Two-electron density-matrix bounds for quartet CrC⁺, (9e, 10o)

The bond length is set to 1.60 Å. H is the Coulomb Hamiltonian of 9 electrons in the 10 natural orbitals of a ⁴A₂ CASSCF/cc-pVDZ solution, with 10 inner orbitals (6 a₁, 2 b₁, 2 b₂) kept full. This finite model is defined by its integrals in double precision, and its lower bounds say nothing about the continuum.

Orbitals (C2v labels; main atomic weights; outer means beyond the valence shells):
1 (a₁): σ; C 2s 84%, Cr 3d 10%
2 (b₁), 3 (b₂): π; Cr 3d 53%, C 2p 46%
4 (a₁), 5 (a₂): Cr 3dδ
6 (a₁): σ; Cr 3d 51%, C 2p 38%
7 (b₁), 8 (b₂): π*; C 2p 52%, Cr 3d 46%
9 (a₁): σ*; C 2p 59%, Cr 3d 36%
10 (a₁): partly outer σ

The determinant Φ with occupations |2221110000⟩ and unpaired spins up lies at −1080.6260 hartree. E is H's lowest quartet eigenvalue, in millihartree (mEh) from there, and −E will be called the correlation energy. How closely does each positivity condition bound E, and what does it forbid?

Energy bounds are rounded outwards (lower ones down, upper ones up). The gaps and percentages that follow come from the printed numbers, and are rounded down where marked ≥.

⟨H⟩ is linear in the one- and two-electron density matrices (the moments), so its minimum under conditions that every state obeys is a lower bound, here certified in interval arithmetic. The minimizing moments are called the optimum. With annihilators a, occupations n = a†a and their total N, ⟨B†B⟩ ≥ 0 for any linear combination B of monomials aa (D), a†a† (Q) or a†a (G). For aaa (T1) or a†aa (T2), the three-electron terms cancel in ⟨B†B + BB†⟩ ≥ 0. T2′ is ⟨B†B + CC†⟩ ≥ 0, where C is of type a†aa and B adds single annihilators to it. The moments are averaged over the quartet (Ψ's below, too), and obey the sum rules ⟨S²⟩ = 15/4 and ⟨X(N − 9)⟩ = 0 for X = 1 or a†a. So the 9 electrons form 21/2 singlet and 51/2 triplet pairs, and the 11 holes 16 and 39. The 755 distinct moments fill blocks of these sizes.
operators | A₁ | A₂ | B₁ | B₂
D, Q, spin 0 | 22 | 9 | 12 | 12
D, Q, spin 1 | 12 | 9 | 12 | 12
G, spin 0 | 34 | 18 | 24 | 24
G, spin 1 | 34 | 18 | 24 | 24
T1, spin 1/2 | 93 | 73 | 82 | 82
T1, spin 3/2 | 24 | 32 | 32 | 32
T2, spin 1/2 | 284 | 220 | 248 | 248
T2, spin 3/2 | 117 | 105 | 114 | 114

H couples Φ by V = 192 mEh to a function with occupations |2021112000⟩ that lies Δ = 512 above it, so those two alone reach about Δ/2 − √(V² + Δ²/4) = −64. Full CI (5,008 ⁴A₂ functions) gives a state Ψ with the leading weights |2221110000⟩ 0.757, |2021112000⟩ 0.031, |2201110200⟩ 0.031, |2111111100⟩ 0.031, |2121111000⟩ 0.030, |2211110100⟩ 0.030 and occupations 1.957, 1.814, 1.814, 0.999, 0.999, 0.964, 0.188, 0.188, 0.068, 0.010. Another quartet lies only about 27 mEh higher, so an optimum may resemble a mixture of states more than Ψ. Ψ proves E ≤ −259.69 and is numerically exact, so a lower bound's gap to that is its own slack. Among cheaper upper bounds, CISD (250 functions) gives −215, CISDT (1,268 functions) gives −230 and CISDTQ (3,113 functions) gives −256.9, with excitations counted by orbital occupations.

In the ladder, Pauli caps each spin orbital at one electron. An eigenvalue is the least value of a condition's mean square over B with coefficients of norm 1, and the last column has those below −10⁻⁵ of the next two conditions, at each optimum.
conditions | E ≥ | gap | gap over −E | seconds | eigenvalues
D | −6336 | 6076.31 | 2340% | 0.4 | Q −3.5, G −16
D+Pauli | −5258 | 4998.31 | 1925% | 0.5 | Q −1.0, G −4.7
DQ | −4059 | 3799.31 | 1463% | 0.6 | G −3.2, T1 −0.50
DG | −367.2 | 107.51 | 41% | 0.6 | Q −0.15, T1 −0.16
DQG | −340.6 | 80.91 | 31% | 0.8 | T1 −0.053, T2 −0.058
DQG+T1 | −311.3 | 51.61 | 20% | 1.7 | T2 −0.041, T2′ −0.047
DQG+T2 | −298.5 | 38.81 | 15% | 10 | T1 −0.037, T2′ −0.020
DQG+T1+T2 | −291.5 | 31.81 | 12% | 12 | T2′ −0.018
DQG+T1+T2′ | −277.75 | 18.06 | 7.0% | 16 | –

D alone lets orbital 6 [σ] hold 3.65 electrons, and Pauli closes 18% of the D gap.

The D+Pauli optimum violates Q, for example on orbital 1 [σ]. For B = a†₁↑a†₁↓, B†B = (1−n₁↑)(1−n₁↓) = 1 − n₁↑ − n₁↓ + n₁↑n₁↓ has the mean 0.008 in Ψ, but −0.295 in that optimum. In all, Q closes 24% of the D+Pauli gap. Imposing this inequality alone gains next to nothing.

The DQ optimum violates G, for example on orbitals 1, 6 [σ] and 9 [σ*]. Take B₁ = a†₁↑a₆↑ and B₂ = a†₉↑a₆↑.
rounded mean of | Ψ | DQ
B₁†B₁ = (1−n₁↑)n₆↑ = n₆↑ − n₁↑n₆↑ | 0.014 | 0.047
B₂†B₂ = n₆↑(1−n₉↑) = n₆↑ − n₆↑n₉↑ | 0.477 | −0.167
B₁†B₂ = −n₆↑a†₉↑a₁↑ | 0.022 | 0.574
The last column's −0.167 for B₂ is already impossible, and the cross term makes it worse. For B = B₁ − B₂, ⟨B†B⟩ = 0.047 − 0.167 − 2×0.574 = −1.268, against 0.447 in Ψ. In all, G closes 98% of the DQ gap. Imposing this 2×2 block alone gains next to nothing. All of G on these 3 orbitals gives E ≥ −4052, or 0.2% of the gain from G.

The DG optimum violates Q, for example on orbital 6 [σ]. For B = a†₆↑a†₆↓, B†B = (1−n₆↑)(1−n₆↓) = 1 − n₆↑ − n₆↓ + n₆↑n₆↓ has the mean 0.045 in Ψ, but −0.042 in that optimum. In all, Q closes 25% of the DG gap. Imposing this inequality alone gives E ≥ −366.7, or 1.9% of the gain from Q.

The DQG optimum violates T1, for example on orbitals 6 [σ] and 9 [σ*]. For B = a₉↑a₆↓a₆↑ (braces are anticommutators), {B†, B} = n₆↑n₆↓n₉↑ + (1−n₆↑)(1−n₆↓)(1−n₉↑) = 1 − n₆↑ − n₆↓ − n₉↑ + n₆↑n₆↓ + n₆↑n₉↑ + n₆↓n₉↑ has the mean 0.024 in Ψ, but −0.044 in that optimum. In all, T1 closes 36% of the DQG gap. Imposing this inequality alone gives E ≥ −339.0, or 5.5% of the gain from T1. All of T1 on these 2 orbitals gives E ≥ −338.9, or 5.8% of that gain.

The DQG optimum violates T2, for example on orbitals 4 [Cr 3dδ], 6 [σ] and 9 [σ*]. Take B₁ = a†₄↓a₉↑a₆↓ and B₂ = a†₄↑a₉↑a₆↑.
rounded mean of | Ψ | DQG
{B₁†, B₁} = (1−n₄↓)n₆↓n₉↑ + n₄↓(1−n₆↓)(1−n₉↑) = n₄↓ − n₄↓n₆↓ − n₄↓n₉↑ + n₆↓n₉↑ | 0.180 | 0.064
{B₂†, B₂} = (1−n₄↑)n₆↑n₉↑ + n₄↑(1−n₆↑)(1−n₉↑) | 0.171 | 0.057
{B₁†, B₂} = −[n₉↑ + (1−n₉↑)]a†₄↑a†₆↓a₆↑a₄↓ = −a†₄↑a†₆↓a₆↑a₄↓ | −0.145 | −0.074
In the last column the cross term's size exceeds the Cauchy–Schwarz limit √(0.064×0.057) = 0.060. For B = B₁ + B₂, ⟨B†B + BB†⟩ = 0.064 + 0.057 − 2×0.074 = −0.027, against 0.061 in Ψ. In all, T2 closes 52% of the DQG gap. Imposing this 2×2 block alone gains next to nothing. All of T2 on these 3 orbitals gives E ≥ −339.8, or 1.9% of the gain from T2.

The DQG+T1 optimum violates T2, for example on orbitals 1, 6 [σ]. For B = a†₁↓a₆↑a₁↑, {B†, B} = n₁↑(1−n₁↓)n₆↑ + (1−n₁↑)n₁↓(1−n₆↑) = n₁↓ − n₁↑n₁↓ + n₁↑n₆↑ − n₁↓n₆↑ has the mean 0.0100 in Ψ, but −0.0019 in that optimum. In all, T2 closes 38% of the DQG+T1 gap. Imposing this inequality alone gains next to nothing. All of T2 on these 2 orbitals gains next to nothing.

T2′ closes 43% of the DQG+T1+T2 gap. Its eigenvalue −0.018 at that optimum belongs to B = 0.80 a₉↑ − 0.24 a₁₀↑ − 0.14 a₆↑ − 0.13 a†₄↓a₆↓a₄↑ − 0.13 a†₅↓a₆↓a₅↑ + …

The optima's moments, here and above, are uncertified. In this selection, n with no arrow counts both spins, and S is an orbital's spin.
rounded mean of | Ψ | DQG+T1+T2′ | DQG+T1 | DQG | DQ
n₁ | 1.957 | 1.953 | 1.942 | 1.935 | 1.012
n₂, n₃ | 1.814 | 1.738 | 1.630 | 1.594 | 0.955
n₄, n₅ | 0.999 | 0.910 | 0.956 | 0.928 | 0.882
n₆ | 0.964 | 1.183 | 1.306 | 1.445 | 1.048
n₇, n₈ | 0.188 | 0.214 | 0.206 | 0.193 | 0.916
n₉ | 0.068 | 0.127 | 0.148 | 0.167 | 0.911
n₁₀ | 0.010 | 0.014 | 0.019 | 0.022 | 0.522
a†₇↑a†₇↓a₂↓a₂↑ | −0.187 | −0.181 | −0.191 | −0.186 | −0.291
a†₉↑a†₉↓a₁↓a₁↑ | −0.050 | −0.049 | −0.065 | −0.076 | 0.013
a†₇↑a†₇↓a₁↓a₁↑ | −0.030 | −0.036 | −0.061 | −0.067 | 0.001
S₄·S₅ | 0.249 | 0.191 | 0.221 | 0.202 | 0.000
S₄·S₆ | 0.218 | 0.157 | 0.136 | 0.111 | −0.584

So −277.75 ≤ E ≤ −259.69. CISD provably holds at least 215/340.6 ≥ 63.1% of the correlation energy by DQG, and 215/277.75 ≥ 77.4% by DQG+T1+T2′.